Slicing a valley into transverse oscillators

A particle in two dimensions has H = −∇² + V with V = x² + 4(y − x²/4)² (ħ²/2m = 1). E₀ is its lowest energy. Bound E₀ from below by solving for y at fixed x, and from above by a trial state.

Bounds are rounded outwards (lower ones down, upper ones up). Gaps and percentages come from the rounded numbers as printed.

At fixed x the y oscillator has energy at least 2. So E₀ is at least the lowest level of a particle on the line, for which now V = x² + 2. Its ground state is even, so work on x > 0. For real W(x), integrating ‖ψ′ + Wψ‖² by parts gives H = A†A + U, with A = d/dx + W and U = V + W′ − W² (W(0) = 0 leaves no boundary term). As A†A ≥ 0, E₀ ≥ inf U, and a number lies under U if the difference can be written with no negative term.

With W = ax, U = (1 − a²)x² + a + 2, and inf U is largest near a = 1.00. For W = x,
  W′ = 1 and W² = x²
  U = 3
so E₀ ≥ 3.

Upper bound, in the plane. Under ψ², let x and y − κx²/4 be independent Gaussians with variances α and β, and means 0. The Gaussian has ⟨H⟩ = 1/(4α) + 1/(4β) + ακ²/(16β) + α + 4β + 3α²(1 − κ)²/4, and α = 7/16, β = 1/4 and κ = 9/16 give E₀ ≤ 4/7 + 1 + 567/16384 + 7/16 + 1 + 7203/262144 < 3.072.

So 3.000 ≤ E₀ ≤ 3.072, a gap of 2.4% of the zero-point energy. Numerically (uncertified) E₀ ≈ 3.0577. On the same scale the lower bound misses it by 1.9%, and the upper by 0.47%. The problem on the line has its level near 3.0000, so slicing causes 100% of the best lower bound's miss.